Ground-state bootstrap of a ring of quartic oscillators with one diagonal

On the whole of ℝ⁴, with ħ = 1, H = ½(p_x² + p_y² + p_z² + p_w²) + V and
  V = 0.5(x² + y² + z² + w²) + 0.5(x⁴ + y⁴ + z⁴ + w⁴) + 0.5(xw + xy + xz + yz + zw).
Bound the ground energy E₀ on both sides.

Bounds, including derived ones, are rounded outwards (lower ones down, upper ones up). Widths, growth factors and percentages come from the printed numbers, and keep two significant digits.

Expanded, V = 0.5x⁴ + 0.5y⁴ + 0.5z⁴ + 0.5w⁴ + 0.5x² + 0.5xy + 0.5xz + 0.5xw + 0.5y² + 0.5yz + 0.5z² + 0.5zw + 0.5w². The ground state is invariant under (x, y, z, w) → (−x, −y, −z, −w), (y, w) → (w, y) and (x, z) → (z, x). The partial derivatives of V are
  V_x = 2x³ + x + 0.5y + 0.5z + 0.5w
  V_y = 2y³ + 0.5x + y + 0.5z
  V_z = 2z³ + 0.5x + 0.5y + z + 0.5w
  V_w = 2w³ + 0.5x + 0.5z + w
Stationarity, ⟨[H, O]⟩ = 0, gives
  O = xp_x: ⟨p_x²⟩ = 2⟨x⁴⟩ + ⟨x²⟩ + 0.5⟨xy⟩ + 0.5⟨xz⟩ + 0.5⟨xw⟩
  O = yp_y: ⟨p_y²⟩ = 2⟨y⁴⟩ + 0.5⟨xy⟩ + ⟨y²⟩ + 0.5⟨yz⟩
  O = xp_y − yp_x: −2⟨x³y⟩ + 2⟨xy³⟩ + 0.5⟨x²⟩ + 0.5⟨xz⟩ − 0.5⟨y²⟩ − 0.5⟨yz⟩ − 0.5⟨yw⟩ = 0
  O = xp_w − wp_x: −2⟨x³w⟩ + 2⟨xw³⟩ + 0.5⟨x²⟩ + 0.5⟨xz⟩ − 0.5⟨yw⟩ − 0.5⟨zw⟩ − 0.5⟨w²⟩ = 0
  O = yp_z − zp_y: −2⟨y³z⟩ + 2⟨yz³⟩ + 0.5⟨xy⟩ − 0.5⟨xz⟩ + 0.5⟨y²⟩ + 0.5⟨yw⟩ − 0.5⟨z²⟩ = 0
  O = zp_w − wp_z: −2⟨z³w⟩ + 2⟨zw³⟩ + 0.5⟨xz⟩ − 0.5⟨xw⟩ − 0.5⟨yw⟩ + 0.5⟨z²⟩ − 0.5⟨w²⟩ = 0
So E₀ = ⟨ε⟩, with ε = 1.5x⁴ + 1.5y⁴ + 1.5z⁴ + 1.5w⁴ + x² + xy + xz + xw + y² + yz + z² + zw + w².

Every state has ⟨O†O⟩ ≥ 0, and the ground state also has ⟨O†[H, O]⟩ ≥ 0, as O cannot lower its energy. For O = ∂_x + W, with a polynomial W, these are ⟨P⟩ ≥ 0 and ⟨N⟩ ≥ 0, where
  P = xV_x + W² − W_x, N = ½V_xx − 2WV_x + 0.5|∇W|², and likewise in the other variables.

From below:
  O = ∂_x + 1.2x + 0.2y + 0.2z + 0.2w: P₁ = 2x⁴ + 2.44x² + 0.98xy + 0.98xz + 0.98xw + 0.04y² + 0.08yz + 0.08yw + 0.04z² + 0.08zw + 0.04w² − 1.2
  O = ∂_y + 0.2x + 1.2y + 0.2z: P₂ = 2y⁴ + 0.04x² + 0.98xy + 0.08xz + 2.44y² + 0.98yz + 0.04z² − 1.2
  O = ∂_z + 0.2x + 0.2y + 1.2z + 0.2w: P₃ = 2z⁴ + 0.04x² + 0.08xy + 0.98xz + 0.08xw + 0.04y² + 0.98yz + 0.08yw + 2.44z² + 0.98zw + 0.04w² − 1.2
  O = ∂_w + 0.2x + 0.2z + 1.2w: P₄ = 2w⁴ + 0.04x² + 0.08xz + 0.98xw + 0.04z² + 0.98zw + 2.44w² − 1.2
  ε − 0.5P₁ − 0.5P₂ − 0.5P₃ − 0.5P₄ = 0.5x⁴ + 0.5y⁴ + 0.5z⁴ + 0.5w⁴ − 0.28x² − 0.02xy − 0.06xz − 0.02xw − 0.26y² − 0.02yz − 0.08yw − 0.28z² − 0.02zw − 0.26w² + 2.4
This is 2.17 plus a sum of squares, whose exact Gram matrix has size 11.
Hence E₀ ≥ 2.17.

From above:
  O = ∂_x + 2.1x: N₅ = −8.4x⁴ − 1.2x² − 2.1xy − 2.1xz − 2.1xw + 2.705
  O = ∂_y + 2.1y: N₆ = −8.4y⁴ − 2.1xy − 1.2y² − 2.1yz + 2.705
  O = ∂_z + 2.1z: N₇ = −8.4z⁴ − 2.1xz − 2.1yz − 1.2z² − 2.1zw + 2.705
  O = ∂_w + 2.1w: N₈ = −8.4w⁴ − 2.1xw − 2.1zw − 1.2w² + 2.705
  −ε − 0.25N₅ − 0.24N₆ − 0.25N₇ − 0.24N₈ = 0.6x⁴ + 0.516y⁴ + 0.6z⁴ + 0.516w⁴ − 0.7x² + 0.029xy + 0.05xz + 0.029xw − 0.712y² + 0.029yz − 0.7z² + 0.029zw − 0.712w² − 2.6509
This is −3.62 plus a sum of squares, whose exact Gram matrix has size 10.
Hence E₀ ≤ 3.62.

Give weight 1 to x, y, z and w and weight 2 to each momentum. Both conditions, for all O up to a total weight, and stationarity, for products of two such O, form a semidefinite program in the moments. Its least and greatest ⟨H⟩ bound E₀, and its duals are checked exactly. The width between the bounds is relative to the zero-point energy, E₀ − min V ≈ 2.75.

constraints | free moments | lower | upper | width | seconds
⟨V⟩ with position moments only | 19 | −0.0001 | none | — | 0.07
weight 2, without ⟨O†[H, O]⟩ ≥ 0 | 18 | 2.30 | none | — | 0.07
weight 2 (19 operators) | 18 | 2.30 | 3.53 | 0.45 | 0.08
weight 3 (55 operators) | 56 | 2.7486 | 2.790 | 0.015 | 0.5
weight 4 (140 operators) | 138 | 2.751560 | 2.75199 | 1.6×10⁻⁴ | 5
weight 5 (316 operators) | 322 | 2.75157184 | 2.75157225 | 1.5×10⁻⁷ | 75

Trial states give E₀ ≤ 2.785 (Hartree product) and E₀ ≤ 2.75157187 (15 oscillator states a variable). The bootstrap's upper bound passes the first at weight 4.

With constraints left out at weight 3, each bound's distance from the opposite end of the best interval, [2.75157184, 2.75157187], grows by the factor in brackets:

restriction | lower | upper
momenta appear in no product | 2.7426 (×3.0) | 3.44 (×18)
no O above weight 2 mixes variables | 2.7476 (×1.3) | 2.794 (×1.1)
⟨O†[H, O]⟩ ≥ 0 only to weight 2, stationarity kept | 2.30 (×150) | 3.53 (×20)
no O of weight 3 acts on x or z | 2.52 (×78) | 3.15 (×10)
no O of weight 3 acts on y or w | 2.52 (×78) | 3.15 (×10)

The same constraints bound other means. The further columns are uncertified.

mean of | certified at weight 3 | a loose optimum at weight 2, without ⟨O†[H, O]⟩ ≥ 0 | Hartree product state
x² | [0.306, 0.317] | 0.4013 | 0.31
y² | [0.304, 0.315] | 0.40 | 0.31
xy | [−0.0300, −0.0235] | −0.051 | 0 within 10⁻⁴
yw | [0.0030, 0.0121] | 0.022 | 0 within 10⁻⁴
x⁴ | [0.271, 0.283] | 0.1610 | 0.26
p_x² | [0.821, 0.837] | 0.65 | 0.83

The loose optimum has ⟨x⁴⟩/⟨x²⟩² = 1.00, as if |x| took a single value, while the true ratio is in [2.69, 3.03]. The covariance of x and y is in [−0.0300, −0.0235], so they are anticorrelated. A Gaussian with variances 0.3, 0.3, 0.3 and 0.3 gives E₀ ≤ 2.8067, above the best upper bound by 2.0% of the zero-point energy.